Weighted cluster bounds for the Hubbard model on the chain of linked squares at n = 1

Spin-½ electrons move on an infinite one-dimensional lattice with sites A, B, C and D in each cell. Each cell's bonds, with the far end's cell offset in brackets, are of two types:
  α (in squares): A–B, A–C, B–D, C–D
  β (links): D–A(1)
Coordination numbers are 3 for A and D, and 2 for B and C.

  H = −Σ_bonds t T_ij + Σ_sites (U/2) q_i²,

with T_ij = Σ_σ (c†_iσ c_jσ + h.c.) and q_i = n_i − 1. Here t = 1 and U = 5. There is n = 1 electron per site, and e is the ground-state energy per site. How well do clusters of 2 to 8 sites, and stars, bound e from below?

Bounds are rounded outwards (lower ones down, upper ones up), and levels are rounded down unless marked “about”. Gaps and percentages come from the printed numbers.

Single bonds. Sharing each site's terms equally among its bonds writes H as a sum of two-site operators h.
  α, 4 per cell (1 = A, 2 = B): h = −T_12 + (5/6) q_1² + 1.25 q_2². Its covalent and even ionic singlets form [[0, −2], [−2, 25/12]]. With N = 0 to 4 electrons the lowest levels are 25/12, 25/24 − (1/24)√601 ≥ 0.0201, 25/24 − (1/24)√2929 ≥ −1.2134, 25/24 − (1/24)√601 ≥ 0.0201 and 25/12.
  β, 1 per cell (1 = D, 2 = A): h = −T_12 + (5/6)(q_1² + q_2²). Its covalent and even ionic singlets form [[0, −2], [−2, 5/3]]. The levels are 5/3, −1/6, −4/3, −1/6 and 5/3.
The minima add, so e ≥ [4 × (−1.2134) − 1.3334]/4 ≥ −1.5468.

Stars. Give each site its own terms and half of each of its bonds. Its neighbours then enter through a single orbital 2, with hopping ½√(Σt²).
  A and D: Σt² = 3 × 1², so h = −√0.75 T_12 + 2.5 q_1², with lowest levels 2.5, 1.25 − 0.25√37 ≥ −0.2707, 1.25 − 0.25√73 ≥ −0.8861, 1.25 − 0.25√37 ≥ −0.2707 and 2.5 for N = 0 to 4.
  B and C: Σt² = 2 × 1², so h = −√0.5 T_12 + 2.5 q_1², with lowest levels 2.5, 1.25 − 0.25√33 ≥ −0.1862, 1.25 − 0.25√57 ≥ −0.6375, 1.25 − 0.25√33 ≥ −0.1862 and 2.5 for N = 0 to 4.
So e ≥ [2 × (−0.8861) + 2 × (−0.6375)]/4 = −0.7618.

Upper bounds come from trial states. Uncorrelated sites, filled at random so as to minimize just the on-site terms, have energy 0. A Hartree–Fock state in a doubled cell (local spins up to 0.44, hardly any net spin) gives e ≤ −0.4557. Matrix-product states of bond dimension 16, 40 and 100 give e ≤ −0.5298, −0.5306 and −0.5309. A gap is the distance from a lower bound to −0.5309, relative to the energy 0.5309 gained over the uncorrelated sites.

Anderson's clusters. Averaging a ground state over the lattice's symmetries keeps its energy and gives equivalent terms equal means. The equivalent sites are A ~ D and B ~ C. So if a cluster operator h has the same total coefficient, for each type of term, as one cell of H, then 4e = ⟨h⟩, which is at least the lowest level λ of h over all sectors of particle number and Sᶻ. Particle–hole symmetry makes a chemical potential unnecessary. A cluster's means refer to the lowest state of h, or to a mixture if there are several. The table gives the lower bound on e when each total is shared equally, and when the shares are optimized. Sites are named by position, so B1 is site B of cell 1.
row | sites | shape | bonds | largest sector | equal weights | optimized | gap | seconds
(a) | B0 D0 A1 | path | 1α 1β | 9 | −1.3075 | −1.1537 | 117% | <0.1
(b) | B0 C0 D0 A1 | star | 2α 1β | 36 | −0.8756 | −0.7356 | 39% | <0.1
(c) | A0 B0 C0 D0 A1 | 4-ring, one dangling site | 4α 1β | 100 | −0.6667 | −0.6010 | 13% | <0.1
(d) | D0 A1 B1 C1 D1 A2 | 4-ring, two dangling sites | 4α 2β | 400 | −0.6214 | −0.5541 | 4.4% | 0.1
(e) | A0 B0 C0 D0 A1 B1 C1 | 4-ring, three dangling sites | 6α 1β | 1225 | −0.6381 | −0.5694 | 7.3% | 0.8
(f) | A0 B0 C0 D0 A1 B1 C1 D1 | two 4-rings | 8α 1β | 4900 | −0.6436 | −0.5559 | 4.7% | 3
With equal weights (e) and (f) each lose to some smaller cluster. Optimized, (c) with 5 sites beats every equal-weight row.

Number the sites as listed, from 1. Row (a) has bonds α 12, β 23. Its optimized weights round to
  h = −4 T_12 − T_23 + 5.01 q_2² − 0.01 q_3² + 5 q_1².
With 0, 1, 2, … electrons the lowest levels are about 10.00, 0.94, −4.614, −4.615, −4.614, 0.94, 10.00. The proved minimum gives e ≥ −4.6149/4 ≥ −1.1538. A separate certificate, not shown, has less rounded coefficients, and its own minimum over all particle numbers gives −1.1537.

Row (b) has bonds α 13 23, β 34. Its optimized weights round to
  h = −4(T_13 + T_23)/2 − T_34 + 5.09 q_3² − 0.09 q_4² + 5(q_1² + q_2²)/2.
The levels are about 10.00, 2.99, −1.25, −2.943, −2.942, −2.943, −1.25, 2.99, 10.00. The proved minimum gives e ≥ −2.9430/4 ≥ −0.7358. A separate certificate with less rounded coefficients gives −0.7356.

Row (c) has bonds α 12 13 24 34, β 45. Its optimized weights round to
  h = −1.22(T_12 + T_13)/2 − 2.78(T_24 + T_34)/2 − T_45 + 0.34 q_1² + 4.43 q_4² + 0.23 q_5² + 5(q_2² + q_3²)/2.
The levels are about 10.00, 4.18, 0.42, −1.43, −1.99, −2.404, −1.99, −1.43, 0.42, 4.18, 10.00. The proved minimum gives e ≥ −2.4039/4 ≥ −0.6010.

Row (d) has bonds α 23 24 35 45, β 12 56. In its certificate, h is the sum over rows of the coefficient times the average of the operators.
operators | equal share | mean at equal shares (uncertified) | optimized coefficient, rounded
q_i² on A and D, total 5:
  q_1², q_6² | 1/2 | 0.07 | −0.09
  q_2², q_5² | 1/2 | 0.22 | 5.09
The terms that leave no choice add −4(T_23 + T_24 + T_35 + T_45)/4 − (T_12 + T_56)/2 + 5(q_3² + q_4²)/2.
The levels are about 10.00, 5.45, 1.55, −0.34, −2.12, −2.216, −2.216, −2.216, −2.12, −0.34, 1.55, 5.45, 10.00. The proved minimum gives e ≥ −2.2164/4 = −0.5541. Equal weights let ⟨q_2²⟩ exceed ⟨q_1²⟩ by 0.15, and the optimum brings both to about 0.19.

Reweighting (d) gains 0.0673, or 74% of its gap at equal weights.

The gap 0.0232 of (d) splits among the terms of H by the difference of their uncertified means:
term | coefficient per site | mean in the bound | in the best trial state | part of the gap
T_ij on α bonds | −1 | 0.7300 | 0.7169 | 0.013
T_ij on β bonds | −0.25 | 0.9123 | 0.6906 | 0.055
q_i² on A and D | 1.25 | 0.1914 | 0.1681 | −0.029
q_i² on B and C | 1.25 | 0.1318 | 0.1188 | −0.016

Result: −0.5541 ≤ e ≤ −0.5309, a gap of 4.4%. The lower bound comes from row (d), as worked above. The best mean-field energy found, −0.4557, is too high by 0.0752 to 0.0984.